Covering a molecule with small reduced density matrices: 5 electrons in 5 orbitals of C₆⁺ as a trigonal prism with edges of 2.05 Å

C₆⁺, as a trigonal prism (4, 5, 6 above 1, 2, 3) with edges of 2.05 Å. We keep 5 electrons in 5 localized ROHF/6-31G* orbitals of the doublet, and freeze the other 30. Filled in the mean field: 1 = s(C1), 2 = p(C2) + p(C3) − p(C5) − p(C6). Half filled: 3 = σ(C1–C4). Empty: 4 = p(C2) + p(C6), 5 = σ*(C1–C4).

H = Σ h_pq E_pq + ½ Σ (pq|rs)(E_pq E_rs − δ_qr E_ps), where E_pq = a_p†a_q + b_p†b_q, and a and b annihilate up and down electrons. Our bounds are for this finite model, defined by these rounded integrals, with h_pq = h_qp, (pq|rs) = (qp|rs) = (rs|pq) and all others zero. Repulsion integrals under 3 were replaced by their mean field. All energies are in millihartree.
h11 = −2370, h22 = −1723, h33 = −1784, h44 = −1328, h55 = −1710, h12 = −82, h13 = 17, h14 = 1, h15 = −104, h23 = −155, h24 = −28, h25 = −83, h34 = 14, h35 = −213, h45 = −24
(11|11) = 570, (11|22) = 243, (11|33) = 381, (11|44) = 194, (11|55) = 441, (22|22) = 316, (22|33) = 255, (22|44) = 315, (22|55) = 257, (33|33) = 372, (33|44) = 225, (33|55) = 413, (44|44) = 441, (44|55) = 213, (55|55) = 502
(12|12) = 11, (13|13) = 68, (15|15) = 61, (23|23) = 38, (24|24) = 78, (25|25) = 22, (34|34) = 15, (35|35) = 128
(11|12) = 11, (11|13) = −46, (11|15) = 50, (11|23) = 69, (11|24) = 14, (11|25) = 50, (11|34) = −7, (11|35) = 125, (11|45) = −4, (22|13) = 17, (22|15) = 12, (22|23) = −19, (33|12) = 15, (33|13) = 5, (33|15) = 6, (33|23) = 58, (33|45) = −3, (44|12) = −4, (44|13) = 18, (44|14) = 8, (44|15) = 6, (44|23) = −39, (44|24) = −80, (44|25) = −5, (44|34) = 35, (44|35) = −12, (55|12) = 29, (55|13) = 26, (55|15) = 34, (55|23) = 82, (55|45) = −5
(12|13) = 22, (12|15) = 18, (12|23) = 10, (12|35) = −9, (13|15) = 37, (13|24) = −6, (13|25) = −17, (13|34) = 3, (13|35) = −49, (14|24) = −7, (14|34) = 3, (15|23) = 4, (15|25) = 13, (15|35) = 24, (24|25) = 6, (24|34) = −33, (24|35) = 14, (25|34) = −3, (25|35) = 51, (34|35) = −7

We want to raise a lower bound on the energy E of the lowest doublet by treating small clusters of orbitals exactly. Which clusters should they be, and how much does it matter that they agree where they overlap? The variational 2-RDM (two-electron reduced density matrix) lower bound, or bootstrap, is a semidefinite program. Its unknowns are the one- and two-body moments (expectation values), and it minimizes ⟨H⟩ under conditions that the true state meets. The moments that it finds, the minimizer, need not be those of any state. They can be taken real, and averaged over spin rotations. For an open shell, averaging over rotations makes the program smaller but the bound weaker. We start with the sum rules ⟨N⟩ = 5, ⟨E_pq N⟩ = 5⟨E_pq⟩ and ⟨S²⟩ = ¾, and with ⟨O†O⟩ ≥ 0 for every O that removes two electrons (the P condition), adds two (Q) or moves one (G). At each step we try several further conditions, and keep the cheapest that gains at least nine tenths as much as the best.

For orbital 1, say, α1 = a1†a1, β1 = b1†b1, α1′ = 1 − α1, n1 = E11, m1 = 2 − n1, q1 = n1 − 1, S1 is its spin, and z1, s1 and d1 project on zero, single and double occupation. A configuration lists the number of electrons in each orbital. The upper bound comes from a trial state, here the lowest doublet eigenvector, at −6997.050. Its main configurations, with their weights rounded down, are 22100 95.4%, 20120 1.5%, 12101 0.79%, 21020 0.44%, 21002 0.37%, 02102 0.32%. Numbers are computed in floating point unless they are called proved. Proved bounds are rounded outwards. Unproved energies and gains can be off by 1 in their last digit, as we round them so that they add up. Working uses the printed numbers, an expectation value given without working uses the unrounded moments, and a 0 may be a small number rounded.

Step 1. P, Q and G give −7004.057, which leaves a gap of 7.007. We show a few of the moments, rounded, in units of 10⁻⁴. We mostly pick ones that differ a lot from the trial state's, or that a test below depends on.
moment | meaning | trial state | minimizer
d4 | orbital 4 doubly occupied | 206 | 246
m1m2 | holes in s(C1) times holes in orbital 2 | 25 | 300
m1n4 | holes in s(C1) times electrons in orbital 4 | 23 | 269
n4n5 | electrons in orbital 4 times electrons in σ*(C1–C4) | 21 | 254
S3·S4 | spin correlation of σ(C1–C4) and orbital 4 | −2 | 88
E42² | a pair from orbital 2 to orbital 4 | −2443 | −2738
E52E53 | electrons from orbital 2 to σ*(C1–C4) and from σ(C1–C4) to σ*(C1–C4) | −604 | −952
Against the trial state, the minimizer changes the terms of H that move no electrons by +8.72. Among the others, it saves most on moving two electrons from orbital 2 and σ(C1–C4) to σ*(C1–C4) (−3.55), then a pair from orbital 2 to orbital 4 (−2.30), then two electrons from s(C1) to σ(C1–C4) and σ*(C1–C4) (−1.98).

Erdahl's T1 condition is ⟨O†O + OO†⟩ ≥ 0 for any sum O of products of three annihilators. The three-body terms cancel. T2 is like T1, but for products of a creator followed by two annihilators. The negative eigenvalues of the whole T1 matrix, over spin orbitals, add up to −1624 in those units, with most weight on products of the orbitals 135 (17%), 234 (15%), 245 (13%) and 125 (6%). Those of T2 add up to −6474, led by 2†25 (6%), 5†35 (5%), 5†15 (5%) and 2†15 (4%).

To find the numbered tests, we scan thousands of simple inequalities at the minimizer, and pick a few that it breaks, favouring short ones with a large estimated gain.

(1) The spin of σ(C1–C4) can couple to orbital 4 only while that holds one electron, and S3·S4 is −¾ in a singlet and ¼ in a triplet. So S3·S4 ≤ ¼ s4.
⟨¼ s4 − S3·S4⟩ = ¼(51) − 88 ≈ −75, which is impossible. The trial state gives 10.5.

We can ask that a few orbitals have a positive reduced density matrix, with only the electron numbers and spins that the other orbitals can complete. Its higher moments are new unknowns, shared with any other condition on those orbitals.
A condition's cost is its number of Lagrange multipliers: one for an equation or inequality, and r(r + 1)/2 for each spin block with r rows, which makes 1000 for P, Q and G. Its least eigenvalue is that of its matrix at the current minimizer, in the moments' units, with a row for each distinct product of operators. Its gain is the rise in the bound when we add it and solve again. A density matrix has a row for each allowed state. Higher moments are chosen to make the least eigenvalue as large as possible, even where kept conditions share them.
We rank the small sets of orbitals by an estimate of their gain, and try the leading ones and a few others.
condition | cost | least eigenvalue | gain
density matrix of {3,4} | 15 | −43 | 0.396
density matrix of {1,2,4} | 103 | −3.8 | 0.113
density matrix of {1,3,5} | 103 | −5.9 | 1.873
density matrix of {2,3,4} | 103 | −12 | 1.116
density matrix of {2,3,5} | 103 | −7.3 | 0.960
We keep the density matrix of {1,3,5}, and the gap falls to 5.134.

T2′ extends T2 by letting each of its two squares add its own single annihilators, on any of the same orbitals, to O. Braces limit O to some orbitals. Doublet or quartet limits O to that spin. Three-positivity is ⟨O†O⟩ ≥ 0 for every O with terms of degree one and three, with the three-body moments as new unknowns.
How much of that density matrix was needed? Each of these follows from it, and is tried in its place.
condition | cost | least eigenvalue | gain | part of its gain
T1 on {1,3,5} | 37 | −48 | 0.471 | 25%
quartet T2 on {1,3,5} | 45 | −65 | 1.065 | 57%
density matrices of {1,3}, {1,5} and {3,5} | 45 | −3.2 | 0.054 | 3%
T2′ on {1,3,5} | 606 | −84 | 1.550 | 83%
T1 on {1,3,5} plus T2′ on {1,3,5} | 643 | – | 1.607 | 86%
three-positivity on {1,3,5} | 1094 | −52 | 1.813 | 97%

Step 2.
moment | meaning | trial state | minimizer
d4 | orbital 4 doubly occupied | 206 | 238
m1m2 | holes in s(C1) times holes in orbital 2 | 25 | 291
m2n4 | holes in orbital 2 times electrons in orbital 4 | 752 | 933
S3·S4 | spin correlation of σ(C1–C4) and orbital 4 | −2 | 74
E52E53 | electrons from orbital 2 to σ*(C1–C4) and from σ(C1–C4) to σ*(C1–C4) | −604 | −843

(2) W = S2·S4 − S3·S4 vanishes unless orbital 4 has an unpaired electron. If only orbital 2 has one too, W ≥ −¾, and if only 3 has, W ≥ −¼. If both have, W is 0 in the quartet and ±½√3 in the doublets. So, rounding down, W ≥ −⅞ s4.
⟨⅞ s4 + S2·S4 − S3·S4⟩ = ⅞(68) + (−35) − 74 = −49.5, which is impossible. The trial state gives 13.6.

(3) This tests the amplitude for moving an electron from orbital 2 to σ(C1–C4) with the T1 operators u = a2b2a4, v = a2b3a4 and w = a3b3a4, writing (u,v) for ⟨u†v + vu†⟩.
(u,u) = ⟨α2β2α4 + α2′β2′α4′⟩ = ⟨½ n4 + z2 − ½ m2n4⟩ = ½(544) + 230 − ½(933) = 35.5
(v,v) = ⟨α2β3α4 + α2′β3′α4′⟩ = ⟨¼ m2 + ¼ n4 − ¼ m2q3 − ¼ m2n4 + ¼ q3n4 − ⅓ S2·S3 + ⅓ S2·S4 − ⅓ S3·S4⟩ = ¼(543) + ¼(544) − ¼(−17) − ¼(933) + ¼(−53) − ⅓(−27) + ⅓(−35) − ⅓(74) ≈ 2.2
(w,w) = ⟨α3β3α4 + α3′β3′α4′⟩ = ⟨½ − ½ q3 − ½ s3 + ½ q3n4⟩ = 5000 − ½(−97) − ½(9786) + ½(−53) = 129
(u,v) = ⟨−b3†b2α2′ + b3†b2α4⟩ = ⟨−½ E32m2 + ⅓ E32n4 + ⅙ E42E34⟩ = −½(1) + ⅓(196) + ⅙(−125) = 44
(u,w) = ⟨a3†b3†b2a2⟩ = ⟨½ E32²⟩ = ½(−130) = −65
(v,w) = ⟨−a3†a2 + a3†a2β3 + a3†a2α4⟩ = ⟨−½ E32 + ½ E32n3 + ⅙ E32n4 − ⅙ E42E34⟩ = −½(241) + ½(201) + ⅙(196) − ⅙(−125) = 33.5
For O = 2u − 2v + w, (O,O) = 4(35.5) + 4(2.2) + 129 − 8(44) + 4(−65) − 4(33.5) ≈ −466, which is impossible. The trial state gives 93.

An independent density matrix keeps its higher moments to itself, which matters only if it has two or more orbitals in common with another.
condition | cost | least eigenvalue | gain if independent | gain
density matrix of {1,3,4} | 103 | −8.0 | 0.225 | 0.240
density matrix of {2,3,4} | 103 | −8.2 | – | 0.961
density matrix of {2,3,5} | 103 | −3.8 | 0.421 | 0.546
density matrix of {2,4,5} | 103 | −3.1 | – | 0.458
density matrix of {3,4,5} | 103 | −8.1 | 0.302 | 0.348
We keep the density matrix of {2,3,4}, and the gap falls to 4.173.

Step 3.
moment | meaning | trial state | minimizer
m1m2 | holes in s(C1) times holes in orbital 2 | 25 | 259
m2n4 | holes in orbital 2 times electrons in orbital 4 | 752 | 864
m2n5 | holes in orbital 2 times electrons in σ*(C1–C4) | 132 | 357
n4n5 | electrons in orbital 4 times electrons in σ*(C1–C4) | 21 | 275
E31E52 | electrons from s(C1) to σ(C1–C4) and from orbital 2 to σ*(C1–C4) | 402 | 987

The negative eigenvalues of T1 add up to −1011, led by 135 (15%), 245 (14%), 124 (11%) and 234 (9%). Those of T2 add up to −3963, led by 2†25 (6%), 5†24 (6%), 2†15 (5%) and 5†15 (4%).

(4) An odd number of electrons in orbitals 2, 4 and 5 leaves a net spin. With Y = m2 − n4 − n5 + 1 and T = S2 + S4 + S5, Y + 2Tz is odd, so its square is at least 1, and averaging over rotations gives 3Y² + 4T² ≥ 3.
⟨Y²⟩ = ⟨1 + 3 m2 − n4 − n5 + 2 z2 + 2 d4 + 2 d5 − 2 m2n4 − 2 m2n5 + 2 n4n5⟩ = 10000 + 3(496) − 522 − 358 + 2(187) + 2(225) + 2(123) − 2(864) − 2(357) + 2(275) = 9786
⟨T²⟩ = ⟨¾ s2 + ¾ s4 + ¾ s5 + 2 S2·S4 + 2 S2·S5 + 2 S4·S5⟩ = ¾(122) + ¾(72) + ¾(111) + 2(−24) + 2(−49) + 2(18) ≈ 119
⟨3Y² + 4T² − 3⟩ = 3(9786) + 4(119) − 30000 = −166, which is impossible. The trial state gives 11.5.

condition | cost | least eigenvalue | gain if independent | gain
density matrix of {1,2,3} | 103 | −5.1 | 0.244 | 0.397
density matrix of {1,3,4} | 103 | −1.2 | 0.010 | 0.026
density matrix of {2,3,5} | 103 | −2.6 | 0.357 | 0.526
density matrix of {2,4,5} | 103 | −3.8 | 0.603 | 0.663
The last addition has cut the gain of the density matrix of {1,3,4} from 0.240 to 0.026. We keep the density matrix of {2,4,5}, and the gap falls to 3.510.

Step 4.
moment | meaning | trial state | minimizer
d4 | orbital 4 doubly occupied | 206 | 231
m1n4 | holes in s(C1) times electrons in orbital 4 | 23 | 174
n4n5 | electrons in orbital 4 times electrons in σ*(C1–C4) | 21 | 163
S1·S4 | spin correlation of s(C1) and orbital 4 | 0 | 29
E31E52 | electrons from s(C1) to σ(C1–C4) and from orbital 2 to σ*(C1–C4) | 402 | 885
Against the trial state, the minimizer changes the terms of H that move no electrons by +6.49. Among the others, it saves most on moving two electrons from s(C1) and orbital 2 to σ(C1–C4) and σ*(C1–C4) (−1.95), then two electrons from orbital 2 and σ(C1–C4) to orbital 4 and σ*(C1–C4) (−1.10), then two electrons from orbital 2 and σ(C1–C4) to σ*(C1–C4) (−0.95).

(5) The spin of s(C1) can couple to orbital 4 only while that holds one electron. So S1·S4 ≤ ¼ s4.
⟨¼ s4 − S1·S4⟩ = ¼(74) − 29 = −10.5, which is impossible. The trial state gives 9.3.

condition | cost | least eigenvalue | gain if independent | gain
density matrix of {1,4} | 15 | −6.8 | – | 0.035
density matrix of {1,2,3} | 103 | −3.1 | 0.096 | 0.181
density matrix of {1,2,4} | 103 | −3.2 | 0.152 | 0.175
density matrix of {1,3,4} | 103 | −2.5 | 0.057 | 0.078
density matrix of {1,4,5} | 103 | −2.3 | 0.060 | 0.132
density matrix of {2,3,5} | 103 | −1.1 | 0.107 | 0.244
The last addition has raised the gain of the density matrix of {1,3,4} from 0.026 to 0.078. We keep the density matrix of {2,3,5}, and the gap falls to 3.266.

Step 5.
moment | meaning | trial state | minimizer
m1m2 | holes in s(C1) times holes in orbital 2 | 25 | 150
m1n4 | holes in s(C1) times electrons in orbital 4 | 23 | 159
n4n5 | electrons in orbital 4 times electrons in σ*(C1–C4) | 21 | 156
E31E52 | electrons from s(C1) to σ(C1–C4) and from orbital 2 to σ*(C1–C4) | 402 | 783
E42E53 | electrons from orbital 2 to orbital 4 and from σ(C1–C4) to σ*(C1–C4) | −393 | −701

The negative eigenvalues of T1 add up to −677, led by 135 (18%), 124 (12%), 234 (12%) and 245 (10%). Those of T2 add up to −2197, led by 2†15 (7%), 2†25 (6%), 5†24 (6%) and 1†15 (6%).

condition | cost | least eigenvalue | gain if independent | gain
density matrix of {1,2,3} | 103 | −2.3 | 0.058 | 0.151
density matrix of {1,2,4} | 103 | −3.0 | 0.137 | 0.168
density matrix of {1,3,4} | 103 | −2.1 | 0.039 | 0.051
density matrix of {1,4,5} | 103 | −1.9 | 0.040 | 0.094
We keep the density matrix of {1,2,4}, and the gap falls to 3.098.

These five additions cost 515. Leaving out each addition in turn would lose 1.385, 0.990, 0.412, 0.237 and 0.168. For comparison, P, Q and G would leave 2.666 with the density matrices of all triples at a cost of 1030, or 1.164 with all of T1 at a cost of 875, or 0.251 with all of T2′ at a cost of 10455.

For the member of the multiplet with Sz = S, which S₊ annihilates, instead of the average over rotations, P, Q and G alone would cost 2795 and leave an energy gap of 0.969.

For the conditions that we kept, the Lagrange multipliers write H as a constant plus terms with nonnegative expectation values (a sum-of-squares certificate, too long to print). Rounding them and the trial state, checking in exact arithmetic and rounding the result outwards proves −7000.148 ≤ E ≤ −6997.049.
Evaluating the certificate in the trial state shows where the remaining gap is, rounded so as to add up: 0.180 in P, 0.190 in Q, 1.519 in G, 0.482 in the density matrix of {1,3,5}, 0.107 in the density matrix of {2,3,4}, 0.271 in the density matrix of {2,4,5}, 0.236 in the density matrix of {2,3,5} and 0.113 in the density matrix of {1,2,4}.